Order of two Bloch levels at Z in a tetragonal lattice with space group P4/nmm

A particle in the infinite continuum has H = −∇² + V, with

V = 0.2 C₁ − 0.1 C₂
C₁ = cos z
C₂ = sin x sin z + sin y sin z

The coordinates are the phases bᵢ·r of the cell's reciprocal basis, so ∇² = ∂x² + ∂y² + 0.75∂z², with energies in units of ħ²b₁²/2m. Reciprocal vectors G = (h, j, l) have integer entries, and |G|² = h² + j² + 0.75l².

At Bloch vector k = (0, 0, 1/2), sector A is even under (x, y, z) → (−x + π, y, z) and (y, x, z), and odd under (−y, −x, −z). Sector B is even under (−x + π, y, z), (−y + π, −x + π, z) and (−y, x + π, −z). Bound their lowest levels, E_A and E_B, and Δ = E_B − E_A.

Bounds are rounded outwards (lower ones down, upper ones up). Percentages, and bounds on Δ for this V, come from the printed numbers.

Term by term V ≥ −(0.2×1 + 0.1×2) = −0.4, and subdividing the cell proves V ≥ v = −0.283.

Sector A has symmetrized waves of kinetic energy 0.1875, 1.1875, 1.6875, …, of which six are needed.

function | kinetic energy t | mean square
f₁ = sin(z/2) | 0.1875 | 1/2
f₂ = sin x cos(z/2) + sin y cos(z/2) | 1.1875 | 1/2
f₃ = sin(3z/2) | 1.6875 | 1/2
f₄ = sin x cos(3z/2) + sin y cos(3z/2) | 2.6875 | 1/2
f₅ = sin(5z/2) | 4.6875 | 1/2
f₆ = sin x cos(5z/2) + sin y cos(5z/2) | 5.6875 | 1/2

C₁f₁ = −(1/2) f₁ + (1/2) f₃
C₂f₁ = (1/2) f₂ − (1/2) f₄
Vf₁ = −0.1 f₁ − 0.05 f₂ + 0.1 f₃ + 0.05 f₄
C₁f₃ = (1/2) f₁ + (1/2) f₅
C₂f₃ = (1/2) f₂ − (1/2) f₆
Vf₃ = 0.1 f₁ − 0.05 f₂ + 0.1 f₅ + 0.05 f₆

So f₁ has energy θ = 0.1875 − 0.1 = 0.0875, and squared couplings (after normalization) w₂ = 0.05² = 0.0025, w₃ = 0.1² = 0.01 and w₄ = 0.05² = 0.0025. Orthogonal to f₁ and f₃, H ≥ t + v ≥ 1.1875 − 0.283 = 0.9045. So E = 0.0775 is a lower bound if the Schur complement of H − E on f₁ and f₃ is nonnegative. Each other function lowers that by at most the product of its couplings over t + v − E, which leaves 1/2 × [[a, b], [b, c]], with
a = 0.01 − 0.0025/0.827 − 0.0025/2.327 ≥ 0.0059
c = 1.61 − 0.0025/0.827 − 0.01/4.327 − 0.0025/5.327 ≥ 1.60419
|b| = |0.1 − 0.0025/0.827| ≤ 0.09698
As a > 0 and ac ≥ b², E_A ≥ 0.0775. From above, f₁ + u f₃ has energy (0.0875 + 0.2 u + 1.6875 u²)/(1 + u²), and u = −0.062 gives E_A ≤ 0.0813.

Sector B starts at t = 0.1875, 1.1875, 1.6875, …, of which six are needed.

function | t | mean square
g₁ = cos(z/2) | 0.1875 | 1/2
g₂ = sin x sin(z/2) + sin y sin(z/2) | 1.1875 | 1/2
g₃ = cos(3z/2) | 1.6875 | 1/2
g₄ = sin x sin(3z/2) + sin y sin(3z/2) | 2.6875 | 1/2
g₅ = cos(5z/2) | 4.6875 | 1/2
g₆ = sin x sin(5z/2) + sin y sin(5z/2) | 5.6875 | 1/2

C₁g₁ = (1/2) g₁ + (1/2) g₃
C₂g₁ = (1/2) g₂ + (1/2) g₄
Vg₁ = 0.1 g₁ − 0.05 g₂ + 0.1 g₃ − 0.05 g₄
C₁g₃ = (1/2) g₁ + (1/2) g₅
C₂g₃ = −(1/2) g₂ + (1/2) g₆
Vg₃ = 0.1 g₁ + 0.05 g₂ + 0.1 g₅ − 0.05 g₆

Here θ = 0.1875 + 0.1 = 0.2875, and w₂ = 0.05² = 0.0025, w₃ = 0.1² = 0.01 and w₄ = 0.05² = 0.0025. Keeping g₁ and g₃, with E = 0.2746 below 1.1875 − 0.283:
a = 0.0129 − 0.0025/0.6299 − 0.0025/2.1299 ≥ 0.00775
c = 1.4129 − 0.0025/0.6299 − 0.01/4.1299 − 0.0025/5.1299 ≥ 1.40602
|b| = |0.1 + 0.0025/0.6299| ≤ 0.10397
As a > 0 and ac ≥ b², E_B ≥ 0.2746. From above, g₁ + u g₃ has energy (0.2875 + 0.2 u + 1.6875 u²)/(1 + u²), and u = −0.071 gives E_B ≤ 0.2804.

So far 0.1933 ≤ Δ ≤ 0.2029, which already puts A lower. Now let P project on a sector's n functions of least kinetic energy, listed above or not. Ritz's upper bound ignores the rest. Schur's lower bound keeps the couplings to them, but lowers V to −0.283 among them. Aronszajn's lowers W = V + 0.283 ≥ 0 to WP(PWP)⁻¹PW, and also bounds the second level, which Temple's inequality needs.

sector | n | Ritz (upper) | Schur | Aronszajn | Temple | (upper − best lower)/splitting | time
A | 1 | 0.088 | 0.075 | 0.076 | 0.069 | 6.1% | 5 ms
A | 3 | 0.0795 | 0.0781 | 0.0782 | 0.0769 | 0.66% | 5 ms
A | 7 | 0.078343 | 0.078330 | 0.078331 | 0.078297 | 0.0061% | 5 ms
A | 17 | 0.07833162 | 0.07833161 | 0.07833161 | 0.07833159 | 5.1×10⁻⁶% | 5 ms
B | 1 | 0.288 | 0.273 | 0.274 | 0.263 | 7.1% | 4 ms
B | 3 | 0.27687 | 0.27595 | 0.27597 | 0.27441 | 0.46% | 3 ms
B | 7 | 0.276077 | 0.276060 | 0.276060 | 0.275983 | 0.0086% | 4 ms
B | 17 | 0.27606124 | 0.27606123 | 0.27606123 | 0.27606119 | 5.1×10⁻⁶% | 5 ms

Hence 0.19772961 ≤ Δ ≤ 0.19772963, and A is lower. Among all the levels at this k (uncertified), E_A is band 1 and E_B is band 2.

First-order perturbation theory gives Δ = 0.2. Second order gives 0.0875 − 0.0025/1 − 0.01/1.5 − 0.0025/2.5 ≈ 0.0773333 for A, which is provably too low, by about 0.50% of |Δ|. For B it gives 0.2875 − 0.0025/1 − 0.01/1.5 − 0.0025/2.5 ≈ 0.2773333, which is provably too high, by about 0.64% of |Δ|.

With λV in place of V, second order predicts Δ ≈ 0.2 λ.

λ | predicted | certified Δ
−1 | −0.200 | [−0.198, −0.197]
0.25 | 0.0500 | [0.0499, 0.0500]
0.5 | 0.100 | [0.0997, 0.0998]
1 | 0.200 | [0.197, 0.198]
2 | 0.400 | [0.380, 0.381]
4 | 0.800 | [0.630, 0.631]